The magnetization curve of the spin-(1, ½) XXZ chain with single-ion anisotropy

Each cell n ∈ ℤ has spins aₙ and bₙ of lengths 1 and ½ (ħ = 1), and

H = H₀ − h Sᶻ_total, with H₀ = Σₙ [aˣₙbˣₙ + aʸₙbʸₙ + bˣₙaˣₙ₊₁ + bʸₙaʸₙ₊₁ + 0.5 (aᶻₙbᶻₙ + bᶻₙaᶻₙ₊₁) + 0.25 (aᶻₙ)²].

Bound M, the ground state's Sᶻ per cell, for h ≥ 0.

Bounds on energies, M and h are rounded outwards (lower ones down, upper ones up). Widths come from the printed bounds.

Let e(h) be the ground-state energy per cell. At h = 1, the translates of

K = 0.5 (aˣ₁bˣ₁ + aʸ₁bʸ₁) + 0.5 (aˣ₂bˣ₂ + aʸ₂bʸ₂) + bˣ₁aˣ₂ + bʸ₁aʸ₂ + 0.3 aᶻ₁bᶻ₁ + 0.2 aᶻ₂bᶻ₂ + 0.5 bᶻ₁aᶻ₂ − 0.1 (aᶻ₁)² + 0.35 (aᶻ₂)² − 0.1 aᶻ₁ − 0.9 aᶻ₂ − 0.7 bᶻ₁ − 0.3 bᶻ₂

add up to H. The lowest sectors of K begin at −1.221 for total Sᶻ = −1 (8 states), −1.517 for 0 (10), −1.6021 for 1 (8) and −1.564 for 2 (4). So e(1) ≥ −1.603.

Below, L ≤ e comes in the same way from clusters of up to nine spins, with optimized weights. These are separate certificates, which are not printed, and L(1) = −1.531 improves on the bound from K. A matrix-product state with ⟨H₀⟩ ≤ ε and magnetization m (both rounded safely) gives e ≤ U = ε − hm, rounded up. Reversing all spins shows that M ≥ 0 for h > 0. A ground state at h is a trial state at h′, so (h′ − h)M ≤ U(h) − L(h′), and the best h′ on each side gives the last column. A cluster certificate proves M = 1.5 for h > 2.295.

h | ε | m | U | L | proved M
0 | −1.1718 | 0 | −1.1718 | −1.187 | within ±0.16
0.2 | −1.1555 | 0.1633 | −1.1881 | −1.203 | 0.005 to 0.32
0.4 | −1.1087 | 0.3197 | −1.2365 | −1.251 | 0.16 to 0.47
0.6 | −1.0174 | 0.5 | −1.3174 | −1.329 | 0.33 to 0.54
0.8 | −1.0174 | 0.5 | −1.4174 | −1.4256 | 0.44 to 0.57
1 | −1.0174 | 0.5 | −1.5174 | −1.531 | 0.47 to 0.67
1.2 | −0.8461 | 0.6581 | −1.6358 | −1.651 | 0.52 to 0.79
1.4 | −0.7111 | 0.7621 | −1.778 | −1.793 | 0.63 to 0.89
1.6 | −0.5598 | 0.8629 | −1.9404 | −1.956 | 0.73 to 0.98
1.8 | −0.3779 | 0.9698 | −2.1235 | −2.135 | 0.83 to 1.10
2 | −0.1414 | 1.0941 | −2.3296 | −2.342 | 0.97 to 1.21
2.2 | 0.2292 | 1.2698 | −2.5643 | −2.5709 | 1.11 to 1.43
2.4 | 0.75 | 1.5 | −2.85 | −2.85 | 1.5

The trial states stay at m ≈ 1/2 (1/3 of saturation) from h = 0.6 to 1, but with U − L up to 0.0136 there, M is held only loosely. The trial state at h = 0.6 has, averaged over n, ⟨aᶻₙ⟩ = 0.566, ⟨bᶻₙ⟩ = −0.066, ⟨aˣₙbˣₙ + aʸₙbʸₙ⟩ = −0.507, ⟨bˣₙaˣₙ₊₁ + bʸₙaʸₙ₊₁⟩ = −0.507, ⟨aᶻₙbᶻₙ⟩ = −0.165, ⟨bᶻₙaᶻₙ₊₁⟩ = −0.165 and ⟨(aᶻₙ)²⟩ = 0.652.

At h = 0.8, the rows 0.6 and 1 give (−1.329 + 1.4174)/0.2 ≤ M ≤ (−1.4174 + 1.531)/0.2. That interval depends on the cluster (a run of sites in the order a₁, b₁, a₂, …) as follows. The row a₁…b₂ beats the −1.603 of K on the same cluster, because K has simple weights in place of the optimal ones.

best of up to three clusters of each length, by the sum of both L | L(0.6) | L(1) | M(0.8) | width, as a part of saturation | time
a₁b₁a₂ | −1.403 | −1.69 | 0.07 to 1.37 | 87% | 0.04 s
a₁…b₂ | −1.402 | −1.602 | 0.07 to 0.93 | 57% | 0.08 s
a₁…a₃ | −1.352 | −1.566 | 0.32 to 0.75 | 29% | 0.1 s
a₁…b₃ | −1.349 | −1.55 | 0.34 to 0.67 | 22% | 0.3 s
a₁…a₄ | −1.336 | −1.542 | 0.40 to 0.63 | 15% | 0.9 s
a₁…b₄ | −1.334 | −1.535 | 0.41 to 0.59 | 12% | 3 s
first table (up to 9 spins) | −1.329 | −1.531 | 0.44 to 0.57 | 8.7% | 6 s

The rounded table can't prove an exactly flat plateau, but it limits how wide one can be. A state of magnetization M has ⟨H₀⟩ ≥ L + hM for every row of the first table. To be a ground state it must lie at or below every trial energy, which is possible only between the fields listed here for chosen values of M.

M | ⟨H₀⟩ ≥ | lowest h | highest h
0 | −1.187 | 0 | (−1.1555 + 1.187)/0.1633 ≤ 0.20
1/2 | −1.0256 | (−1.0256 + 1.1087)/(0.5 − 0.3197) ≥ 0.46 | (−0.8461 + 1.0256)/(0.6581 − 0.5) ≤ 1.14
1 | −0.335 | (−0.335 + 0.5598)/(1 − 0.8629) ≥ 1.63 | (−0.1414 + 0.335)/(1.0941 − 1) ≤ 2.06